A sum of squares for the ionic Hubbard model on a triangle with a tail

The operator cᵢσ removes an electron of spin σ, with nᵢσ = c†ᵢσcᵢσ and nᵢ = nᵢ↑ + nᵢ↓. Summing over both spins, over all sites and over the bonds 1–2, 1–3, 2–3, 3–4, H = −Σ t(c†ᵢσcⱼσ + h.c.) + Σ U nᵢ↑nᵢ↓ + Σ ε nᵢ. There are N particles. Enclose the lowest eigenvalue E₀ for
  (a) t = 2; U = 2; ε = 1 on site 4 and 0 elsewhere; N = 3
  (b) t = 1; U = 2; ε = −3 on site 4 and 0 elsewhere; N = 4

Bounds are rounded outwards (lower ones down, upper ones up). Unless stated otherwise, percentages come from the rounded numbers as printed.

(a) The aim is to write the energy as a constant plus squares A†A, whose means cannot be negative. H is unchanged by complex conjugation, ↑ ↔ ↓ and the site permutation (1 2). Average the ground state over the group that these generate, and write ≃ between operators that then have equal means. Then H ≃ 2n₄↑ − 8c†₁↑c₂↑ − 16c†₁↑c₃↑ − 8c†₃↑c₄↑ + 4n₁↑n₁↓ + 2n₃↑n₃↓ + 2n₄↑n₄↓. Take
  A₁ = 2c₁↑ − 4c₃↑ + 3c₄↑
    A₁†A₁ = 4n₁↑ + 16n₃↑ + 9n₄↑ − (8c†₁↑c₃↑ − 6c†₁↑c₄↑ + 12c†₃↑c₄↑ + h.c.) ≃ 4n₁↑ + 16n₃↑ + 9n₄↑ − 16c†₁↑c₃↑ + 12c†₁↑c₄↑ − 24c†₃↑c₄↑
  A₂ = 3c†₁↑ + 3c†₂↑ + 4c†₃↑ + c†₄↑
    A₂†A₂ = 35 − 9n₁↑ − 9n₂↑ − 16n₃↑ − n₄↑ − (9c†₁↑c₂↑ + 12c†₁↑c₃↑ + 3c†₁↑c₄↑ + 12c†₂↑c₃↑ + 3c†₂↑c₄↑ + 4c†₃↑c₄↑ + h.c.) ≃ 35 − 18n₁↑ − 16n₃↑ − n₄↑ − 18c†₁↑c₂↑ − 48c†₁↑c₃↑ − 12c†₁↑c₄↑ − 8c†₃↑c₄↑
  A₃ = n₁↑ − c†₁↑c₂↑ (a G condition, as squares of one-body operators are called)
    A₃†A₃ = n₁↑ + n₂↑ − n₁↑n₂↑ − (c†₁↑c₂↑ + h.c.) ≃ 2n₁↑ − 2c†₁↑c₂↑ − n₁↑n₂↑
  A₄ = n₃↑n₃↓
    A₄² = n₃↑n₃↓
Let W = A₁†A₁ + A₂†A₂ + 7A₃†A₃ + 8A₄², and compare it with the energy term by term:
operator | coefficient in W | in 4H
c†₁↑c₂↑ | −18 + 7·(−2) = −32 | −32
c†₁↑c₃↑ | −16 − 48 = −64 | −64
c†₃↑c₄↑ | −24 − 8 = −32 | −32
n₁↑n₁↓ | 0 | 16
n₃↑n₃↓ | 8 | 8
n₄↑n₄↓ | 0 | 8
n₄↑ | 9 − 1 = 8 | 8
n₁↑ | 4 − 18 + 7·2 = 0 | 0
c†₁↑c₄↑ | 12 − 12 = 0 | 0
n₃↑ | 16 − 16 = 0 | 0
n₁↑n₂↑ | 7·(−1) = −7 | 0
1 | 35 | 0
So 4H ≃ W − 35 + 16n₁↑n₁↓ + 7n₁↑n₂↑ + 8n₄↑n₄↓. As ⟨W⟩ ≥ 0 and products of n's have means in [0, 1] and the other terms in [−½, ½], E₀ ≥ −35/4 = −8.75.

For an upper bound, take the product (unnormalized; a ket lists its sites' occupations 0, ↑, ↓ or 2, and its own creation operators stand in the order of those sites, ↑ before ↓):
  5|200⟩ + 6|↑↓0⟩ + 6|↑0↓⟩ − 6|↓↑0⟩ − 6|↓0↑⟩ + 5|020⟩ + 6|0↑↓⟩ − 6|0↓↑⟩ + 5|002⟩ on sites 1, 2 and 3, with ⟨c†₁↑c₂↑⟩ = ⟨c†₁↓c₂↓⟩ = ⟨c†₁↑c₃↑⟩ = ⟨c†₁↓c₃↓⟩ = ⟨c†₂↑c₃↑⟩ = ⟨c†₂↓c₃↓⟩ = 32/97, ⟨n₁↑n₁↓⟩ = ⟨n₂↑n₂↓⟩ = ⟨n₃↑n₃↓⟩ = 25/291
  |↑⟩ on site 4
The blocks are created one after another. Between two of them, hopping has mean 0, and densities are independent. This gives −24·(32/97) = −768/97 from the hopping, 6·(25/291) = 50/97 from the interaction and 1 from the site terms. So ⟨H⟩ = −621/97 ≤ −6.4020.

Hence −8.75 ≤ E₀ ≤ −6.4020, a gap of 30% of the energy that the trial state gains by hopping (7.918). Numerically (uncertified) E₀ ≈ −7.7058, so the upper bound has 56% of the slack. Of the unrounded lower bound's slack in the ground state, in shares rounded to add up, the squares in turn hold 13%, 14%, 1%, 28%, and the leftover terms 44%.

(b) Average as before. Then H ≃ −6n₄↑ − 4c†₁↑c₂↑ − 8c†₁↑c₃↑ − 4c†₃↑c₄↑ + 4n₁↑n₁↓ + 2n₃↑n₃↓ + 2n₄↑n₄↓. Take
  A₁ = 6c₂↑ − 8c₃↑ + n₁↓c₁↑ + 5n₂↓c₂↑ + 2n₄↓c₄↑
    A₁†A₁ = 36n₂↑ + 64n₃↑ + n₁↑n₁↓ + 85n₂↑n₂↓ + 4n₄↑n₄↓ − (48c†₂↑c₃↑ − 6n₁↓c†₁↑c₂↑ + 8n₁↓c†₁↑c₃↑ + 40n₂↓c†₂↑c₃↑ − 12n₄↓c†₂↑c₄↑ + 16n₄↓c†₃↑c₄↑ − 5n₁↓n₂↓c†₁↑c₂↑ − 2n₁↓n₄↓c†₁↑c₄↑ − 10n₂↓n₄↓c†₂↑c₄↑ + h.c.) ≃ 36n₁↑ + 64n₃↑ − 96c†₁↑c₃↑ + 86n₁↑n₁↓ + 4n₄↑n₄↓ + 12n₁↑c†₁↓c₂↓ − 96n₁↑c†₁↓c₃↓ + 24n₄↑c†₁↓c₄↓ − 32n₄↑c†₃↓c₄↓ + 10n₁↑n₂↑c†₁↓c₂↓ + 24n₁↑n₄↑c†₁↓c₄↓
  A₂ = 7c†₁↑ + 8c†₂↑ + 8c†₃↑ − 3n₂↓c†₂↑ + n₄↓c†₄↑
    A₂†A₂ = 177 − 49n₁↑ − 64n₂↑ − 39n₂↓ − 64n₃↑ + n₄↓ + 39n₂↑n₂↓ − n₄↑n₄↓ − (56c†₁↑c₂↑ + 56c†₁↑c₃↑ + 64c†₂↑c₃↑ − 21n₂↓c†₁↑c₂↑ − 24n₂↓c†₂↑c₃↑ + 7n₄↓c†₁↑c₄↑ + 8n₄↓c†₂↑c₄↑ + 8n₄↓c†₃↑c₄↑ − 3n₂↓n₄↓c†₂↑c₄↑ + h.c.) ≃ 177 − 152n₁↑ − 64n₃↑ + n₄↑ − 112c†₁↑c₂↑ − 240c†₁↑c₃↑ + 39n₁↑n₁↓ − n₄↑n₄↓ + 42n₁↑c†₁↓c₂↓ + 48n₁↑c†₁↓c₃↓ − 30n₄↑c†₁↓c₄↓ − 16n₄↑c†₃↓c₄↓ + 6n₁↑n₄↑c†₁↓c₄↓
  A₃ = 2c†₁↑ + c†₂↑ − 2n₁↓c†₁↑ − n₂↓c†₂↑ − 3n₄↓c†₄↑
    A₃†A₃ = 5 − 4n₁↑ − 4n₁↓ − n₂↑ − n₂↓ + 9n₄↓ + 4n₁↑n₁↓ + n₂↑n₂↓ − 9n₄↑n₄↓ − (2c†₁↑c₂↑ − 2n₁↓c†₁↑c₂↑ − 2n₂↓c†₁↑c₂↑ − 6n₄↓c†₁↑c₄↑ − 3n₄↓c†₂↑c₄↑ + 2n₁↓n₂↓c†₁↑c₂↑ + 6n₁↓n₄↓c†₁↑c₄↑ + 3n₂↓n₄↓c†₂↑c₄↑ + h.c.) ≃ 5 − 10n₁↑ + 9n₄↑ − 4c†₁↑c₂↑ + 5n₁↑n₁↓ − 9n₄↑n₄↓ + 8n₁↑c†₁↓c₂↓ + 18n₄↑c†₁↓c₄↓ − 4n₁↑n₂↑c†₁↓c₂↓ − 18n₁↑n₄↑c†₁↓c₄↓
  A₄ = 3c†₃↑ + 8c†₄↑ − 2n₄↓c†₄↑
    A₄†A₄ = 73 − 9n₃↑ − 64n₄↑ − 28n₄↓ + 28n₄↑n₄↓ − (24c†₃↑c₄↑ − 6n₄↓c†₃↑c₄↑ + h.c.) ≃ 73 − 9n₃↑ − 92n₄↑ − 48c†₃↑c₄↑ + 28n₄↑n₄↓ + 12n₄↑c†₃↓c₄↓
  A₅ = n₂↑ − 2c†₂↑c₁↑ + 2n₂↑n₂↓
    A₅†A₅ = 4n₁↑ + n₂↑ − 4n₁↑n₂↑ + 8n₂↑n₂↓ − (2c†₁↑c₂↑ + 4n₂↓c†₁↑c₂↑ + h.c.) ≃ 5n₁↑ − 4c†₁↑c₂↑ + 8n₁↑n₁↓ − 4n₁↑n₂↑ − 8n₁↑c†₁↓c₂↓
  (Σn − 4) ≃ −4 + 4n₁↑ + 2n₃↑ + 2n₄↑, whose mean is 0
Let W = A₁†A₁ + 2A₂†A₂ + 2A₃†A₃ + 6A₄†A₄ + 14A₅†A₅ + 55(Σn − 4):
operator | in W | in 72H
c†₁↑c₂↑ | 2·(−112) + 2·(−4) + 14·(−4) = −288 | −288
c†₁↑c₃↑ | −96 + 2·(−240) = −576 | −576
c†₃↑c₄↑ | 6·(−48) = −288 | −288
n₁↑n₁↓ | 86 + 2·39 + 2·5 + 14·8 = 286 | 288
n₃↑n₃↓ | 0 | 144
n₄↑n₄↓ | 4 + 2·(−1) + 2·(−9) + 6·28 = 152 | 144
n₄↑ | 2 + 2·9 + 6·(−92) + 55·2 = −422 | −432
n₁↑ | 36 + 2·(−152) + 2·(−10) + 14·5 + 55·4 = 2 | 0
n₁↑c†₁↓c₂↓ | 12 + 2·42 + 2·8 + 14·(−8) = 0 | 0
n₄↑c†₁↓c₄↓ | 24 + 2·(−30) + 2·18 = 0 | 0
n₃↑ | 64 + 2·(−64) + 6·(−9) + 55·2 = −8 | 0
n₁↑c†₁↓c₃↓ | −96 + 2·48 = 0 | 0
n₄↑c†₃↓c₄↓ | −32 + 2·(−16) + 6·12 = 8 | 0
n₁↑n₂↑c†₁↓c₂↓ | 10 + 2·(−4) = 2 | 0
n₁↑n₄↑c†₁↓c₄↓ | 24 + 2·6 + 2·(−18) = 0 | 0
n₁↑n₂↑ | 14·(−4) = −56 | 0
1 | 2·177 + 2·5 + 6·73 + 55·(−4) = 582 | 0
So 72H ≃ W − 582 − 2n₁↑ + 8n₃↑ − 10n₄↑ + 2n₁↑n₁↓ + 56n₁↑n₂↑ + 144n₃↑n₃↓ − 8n₄↑n₄↓ − 8n₄↑c†₃↓c₄↓ − 2n₁↑n₂↑c†₁↓c₂↓. Thus E₀ ≥ (−582 − 2 − 10 − 8 − 4 − 1)/72 = −607/72 ≥ −8.4306.

For an upper bound, fill the orthogonal orbitals (−2, −2, −1, 4) and (3, 3, 4, 4) with both spins. Then γᵢⱼ = ⟨c†ᵢcⱼ⟩ for one spin is the sum of vᵢvⱼ/|v|² over the orbitals v, so γ₁₁ = γ₂₂ = γ₁₂ = 17/50, γ₃₃ = 9/25, γ₄₄ = 24/25, γ₁₃ = γ₂₃ = 8/25, γ₃₄ = 4/25. By Wick's theorem, ⟨nᵢnⱼ⟩ = γᵢᵢγⱼⱼ − γᵢⱼ², without the last term for opposite spins, so ⟨n₁↑n₁↓⟩ = ⟨n₂↑n₂↓⟩ = 289/2500, ⟨n₃↑n₃↓⟩ = 81/625, ⟨n₄↑n₄↓⟩ = 576/625. This gives −4·(17/50) − 8·(8/25) − 4·(4/25) = −114/25 from the hopping, 4·(289/2500) + 2·(81/625) + 2·(576/625) = 1603/625 from the interaction and −6·(24/25) = −144/25 from the site terms. So ⟨H⟩ = −7.7552.

Hence −8.4306 ≤ E₀ ≤ −7.7552, a gap of 15% of the energy that the trial state gains by hopping (4.56). Numerically E₀ ≈ −7.9344, so the lower bound has 73% of the slack. The squares hold 3%, 16%, 4%, 11%, 6%, and the leftover terms 60%.